N-representability conditions beyond T1 and T2: 6 electrons in 6 orbitals of GeC at 3.70 Å

GeC, with its nuclei 3.70 Å apart along z. We keep 6 electrons in 6 localized ROHF/def2-TZVP orbitals of the triplet, and freeze the other 32. Filled in the mean field: 1 = s(C), 2 = px(Ge). Half filled: 3 = pz(C), 4 = py(C). Empty: 5 = px(C), 6 = pz(Ge).

H = Σ h_pq E_pq + ½ Σ (pq|rs)(E_pq E_rs − δ_qr E_ps), where E_pq = a_p†a_q + b_p†b_q, and a and b annihilate up and down electrons. Our bounds are for this finite model, defined by these rounded integrals, with h_pq = h_qp, (pq|rs) = (qp|rs) = (rs|pq) and all others zero. All energies are in millihartree.
h11 = −2561, h22 = −1122, h33 = −2207, h44 = −2201, h55 = −2233, h66 = −1188, h13 = 29, h16 = 46, h25 = −58, h36 = −83
(11|11) = 573, (11|22) = 139, (11|33) = 552, (11|44) = 555, (11|55) = 567, (11|66) = 158, (22|22) = 334, (22|33) = 143, (22|44) = 137, (22|55) = 138, (22|66) = 309, (33|33) = 572, (33|44) = 517, (33|55) = 529, (33|66) = 163, (44|44) = 578, (44|55) = 532, (44|66) = 154, (55|55) = 606, (55|66) = 155, (66|66) = 361
(13|13) = 114, (14|14) = 115, (15|15) = 117, (16|16) = 3, (25|25) = 2, (26|26) = 20, (34|34) = 29, (35|35) = 30, (36|36) = 7, (45|45) = 30, (46|46) = 1, (56|56) = 1
(11|13) = −1, (11|16) = −19, (11|25) = 20, (11|36) = 42, (22|13) = −17, (22|16) = 3, (22|25) = −12, (22|36) = −13, (33|13) = 5, (33|16) = −16, (33|25) = 18, (33|36) = 43, (44|13) = 2, (44|16) = −18, (44|25) = 18, (44|36) = 39, (55|13) = 2, (55|16) = −19, (55|25) = 22, (55|36) = 40, (66|13) = −23, (66|16) = 3, (66|25) = −9, (66|36) = −16
(12|15) = 5, (12|26) = 1, (13|16) = 12, (14|34) = 2, (14|46) = −5, (15|23) = −1, (15|26) = 2, (15|35) = 2, (15|56) = −6, (16|25) = −1, (16|36) = −3, (23|26) = −2, (23|35) = 2, (24|45) = 1, (25|36) = 2, (26|35) = −1, (26|56) = −1, (34|46) = 3, (35|56) = 3

We want a narrow window on the energy E of the lowest triplet. What should we reach for if even the three-index conditions T1 and T2 aren't enough? The variational 2-RDM (two-electron reduced density matrix) lower bound, or bootstrap, is a semidefinite program. Its unknowns are the one- and two-body moments (expectation values), and it minimizes ⟨H⟩ under conditions that the true state meets. The moments that it finds, the minimizer, need not be those of any state. They can be taken real, and averaged over spin rotations and the changes of orbitals' signs that leave H unchanged. For an open shell, averaging over rotations makes the program smaller but the bound weaker. We start with the sum rules ⟨N⟩ = 6, ⟨E_pq N⟩ = 6⟨E_pq⟩ and ⟨S²⟩ = 2, and with ⟨O†O⟩ ≥ 0 for every O that removes two electrons (the P condition), adds two (Q) or moves one (G). Once we have added the three-index conditions, we set a target for the gap. At each step we try several further conditions, and keep the cheapest that meets the target, or else the cheapest that gains at least nine tenths as much as the best.

For orbital 1, say, α1 = a1†a1, β1 = b1†b1, α1′ = 1 − α1, n1 = E11, q1 = n1 − 1, S1 is its spin, and z1 and s1 project on zero and single occupation. A configuration lists the number of electrons in each orbital. The upper bound comes from a trial state, here the lowest triplet eigenvector, at −7347.842. Its main configurations, with their weights rounded down, are 211101 93.1%, 212100 4.4%, 011121 2.1%, 012120 0.09%, 112101 0.03%, 200112 0.02%. Numbers are computed in floating point unless they are called proved. Proved bounds are rounded outwards. Unproved energies and gains can be off by 1 in their last digit, as we round them so that they add up. Working uses the printed numbers, an expectation value given without working uses the unrounded moments, and a 0 may be a small number rounded.

P, Q and G give −7368.582, which leaves a gap of 20.740. We show a few of the moments, rounded, in units of 10⁻³. We mostly pick ones that differ a lot from the trial state's, or that a test below depends on.
moment | meaning | trial state | minimizer
n5 | electrons in px(C) | 46 | 617
s4 | py(C) singly occupied | 1000 | 775
z1 | s(C) empty | 23 | 60
S1·S4 | spin correlation of s(C) and py(C) | 0 | 27
S4·S6 | spin correlation of py(C) and pz(Ge) | −236 | 39
E31² | a pair from s(C) to pz(C) | 0 | −114
E41² | a pair from s(C) to py(C) | 0 | −123
Against the trial state, the minimizer changes the terms of H that move no electrons by +16.21. Among the others, it saves most on moving a pair from s(C) to py(C) (−14.15), then a pair from s(C) to pz(C) (−13.05), then an electron from pz(C) to pz(Ge) (−12.17).

Erdahl's T1 condition is ⟨O†O + OO†⟩ ≥ 0 for any sum O of products of three annihilators. The three-body terms cancel. T2 is like T1, but for products of a creator followed by two annihilators. The negative eigenvalues of the whole T1 matrix, over spin orbitals, add up to −1254 in those units, with most weight on products of the orbitals 346 (12%), 135 (8%), 136 (8%) and 246 (6%). Those of T2 add up to −4356, led by 3†36 (5%), 4†36 (4%), 3†26 (4%) and 3†23 (4%).

To find the numbered tests, we scan thousands of simple inequalities at the minimizer, and pick a few that it breaks, favouring short ones with a large estimated gain.

(1) W = S1·S6 − 3 S1·S4 vanishes unless s(C) has an unpaired electron. If only orbital 6 has one too, W ≥ −¾, and if only 4 has, W ≥ −¾. If both have, W is −½ in the quartet and ½ ± ½√13 in the doublets. So, rounding down, W ≥ −(11/8) s1.
⟨(11/8) s1 + S1·S6 − 3 S1·S4⟩ = (11/8)(6) + (−19) − 3(27) ≈ −92, which is impossible. The trial state gives 0.7.

(2) X = β1′ + β4 − α1′ takes integer values, so X(X − 1) ≥ 0.
⟨½X(X − 1)⟩ = ⟨α1′ − α1′β1′ − α1′β4 + β1′β4⟩ = 63 − 60 − 45 + 26 = −16, which is impossible. The trial state gives 0.3.

T2′ extends T2 by letting each of its two squares add its own single annihilators, on any of the same orbitals, to O.
Adding all of T1, which costs 2695, leaves 13.322. Adding all of T2′ as well, which costs 30201, leaves 3.893.

Step 1. Together they give −7351.735, which leaves a gap of 3.893. We set a target of 0.15. The unit is now 10⁻⁵.
moment | meaning | trial state | minimizer
n5 | electrons in px(C) | 4575 | 47978
s3 | pz(C) singly occupied | 95330 | 73541
q2q6 | excess electrons in px(Ge) times excess electrons in pz(Ge) | −25 | −2809
S1·S4 | spin correlation of s(C) and py(C) | 1 | 131
E31² | a pair from s(C) to pz(C) | 47 | −6738
Against the trial state, the minimizer changes the terms of H that move no electrons by +2.51. Among the others, it saves most on moving a pair from s(C) to pz(C) (−7.73), then an electron from pz(C) to pz(Ge) (−5.69), then a pair from s(C) to py(C) (−5.29).

(3) The spin of py(C) can couple to s(C) only while that holds one electron, and S1·S4 is −¾ in a singlet and ¼ in a triplet. So S1·S4 ≤ ¼ s1.
⟨¼ s1 − S1·S4⟩ = ¼(471) − 131 = −13.25, which is impossible. The trial state gives 14.6. Mixing in 13.25/27.85 ≈ 48% of the trial state would repair it, so alone it can close at most that much of the gap.

(4) X = −q2 − q6, or 2 less the electrons in px(Ge) and pz(Ge), takes integer values, so X² ≥ X.
⟨X⟩ = ⟨−q2 − q6⟩ = −(−2120) − (−9054) = 11174
⟨X²⟩ = ⟨2 − s2 − s6 + 2 q2q6⟩ = 200000 − 96803 − 90838 + 2(−2809) = 6741
⟨½X(X − 1)⟩ = ½(6741) − ½(11174) = −2216.5, which is impossible. The trial state gives 38.

We can ask that a few orbitals have a positive reduced density matrix, with only the electron numbers and spins that the other orbitals can complete. Its higher moments are new unknowns, shared with any other condition on those orbitals. Three-positivity is ⟨O†O⟩ ≥ 0 for every O with terms of degree one and three, with the three-body moments as new unknowns.
A condition's cost is its number of Lagrange multipliers: one for an equation or inequality, and r(r + 1)/2 for each spin block with r rows, which makes 2034 for P, Q and G. Its least eigenvalue is that of its matrix at the current minimizer, in the moments' units, with a row for each distinct product of operators. Its gain is the rise in the bound when we add it and solve again. A density matrix has a row for each allowed state. Higher moments are chosen to make the least eigenvalue as large as possible, even where kept conditions share them.
To search for good orbitals for a type and size of condition, we find its least eigenvalue on up to 20 sets, and try those where it is lowest. Other candidates may just take the orbitals of a numbered test.
condition | cost | least eigenvalue | gain
(3) alone | 1 | – | 0.003
(4) for every choice of orbitals | 15 | – | 0.850
density matrix of {3,4,6} | 103 | −120 | 0.204
density matrix of {1,3,4,6} | 813 | −40 | 0.664
density matrix of {2,3,4,6} | 813 | −42 | 1.081
density matrix of {3,4,5,6} | 813 | −37 | 0.380
density matrices of all triples | 2060 | −125 | 1.746
three-positivity on {2,3,5,6} | 5732 | −441 | 1.377
three-positivity on {1,2,3,5,6} | 21330 | −473 | 1.682
three-positivity on {2,3,4,5,6} | 21330 | −500 | 1.505
We keep the density matrices of all triples, and the gap falls to 2.147.

Step 2. The unit is now 10⁻⁴.
moment | meaning | trial state | minimizer
n5 | electrons in px(C) | 457 | 4125
s3 | pz(C) singly occupied | 9533 | 6445
S4·S5 | spin correlation of py(C) and px(C) | 0 | 836
S5·S6 | spin correlation of px(C) and pz(Ge) | 0 | 531
E31² | a pair from s(C) to pz(C) | 5 | −930

(5) While px(C) holds one electron, the other orbitals have spin ½ or 3/2, to make 1 in all. Then S5·S = ½(S² + S5² − (S − S5)²) is 1 or −½. So S5·S ≤ s5.
⟨S5·S⟩ = ⟨¾ s5 + S1·S5 + S2·S5 + S3·S5 + S4·S5 + S5·S6⟩ = ¾(3840) + 4 + 465 + 167 + 836 + 531 = 4883
⟨s5 − S5·S⟩ = 3840 − 4883 = −1043, which is impossible. The trial state gives 2.9.

The Brillouin conditions are ⟨[H, E_pq]⟩ = 0, which holds in any eigenstate.
condition | cost | least eigenvalue | gain
(5) alone | 1 | – | 0.029
Brillouin conditions | 15 | – | 0.008
density matrix of {1,3,4,6} | 813 | −0.55 | 0.150
density matrix of {2,3,4,6} | 813 | −0.54 | 0.020
density matrix of {2,3,5,6} | 813 | −0.14 | 0.087
three-positivity on {1,3,4,6} | 5732 | −1.3 | 0.038
three-positivity on {1,2,3,5,6} | 21330 | −1.6 | 0.206
three-positivity on {1,3,4,5,6} | 21330 | −1.6 | 0.154
The last addition has cut the gain of the density matrix of {2,3,4,6} from 1.081 to 0.020. We keep three-positivity on {1,2,3,5,6}, and the gap falls to 1.941.

Step 3.
moment | meaning | trial state | minimizer
n5 | electrons in px(C) | 457 | 3868
q3 | excess electrons in pz(C) | 459 | −2468
s3 | pz(C) singly occupied | 9533 | 6553
E63 | an electron from pz(C) to pz(Ge) | −2149 | −2676
E31² | a pair from s(C) to pz(C) | 5 | −894

condition | cost | least eigenvalue | gain
density matrix of {1,3,4,6} | 813 | −0.53 | 0.158
density matrix of {2,3,4,6} | 813 | −0.98 | 0.020
density matrix of {2,3,5,6} | 813 | −0.08 | 0.022
three-positivity on {2,3,4,6} | 5732 | −3.2 | 0.005
three-positivity on {1,2,3,4,6} | 21330 | −5.0 | 0.051
three-positivity on {1,3,4,5,6} | 21330 | −1.5 | 0.122
three-positivity on {2,3,4,5,6} | 21330 | −3.5 | 0.012
We keep the density matrix of {1,3,4,6}, and the gap falls to 1.783.

In one more step we solve with 6 conditions, but the one that we would keep narrows the gap by only 2%. We stop without it.

These three additions cost 24203, and fall short of the target. Leaving out each addition in turn would lose 0.049, 0.214 and 0.158. With our additions but without T2′, the gap would be 1.816. For the member of the multiplet with Sz = S, which S₊ annihilates, instead of the average over rotations, P, Q, G, T1 and T2′ alone would leave 0.940.

For the conditions that we kept, the Lagrange multipliers write H as a constant plus terms with nonnegative expectation values (a sum-of-squares certificate, too long to print). Rounding them and the trial state, checking in exact arithmetic and rounding the result outwards proves −7349.626 ≤ E ≤ −7347.841.
Evaluating the certificate in the trial state shows where the remaining gap is, rounded so as to add up: 0.007 in Q, 0.001 in all of T1, 0.129 in all of T2′, 0.670 in the density matrices of all triples, 0.641 in three-positivity on {1,2,3,5,6} and 0.335 in the density matrix of {1,3,4,6}. The other conditions have under 0.001 each.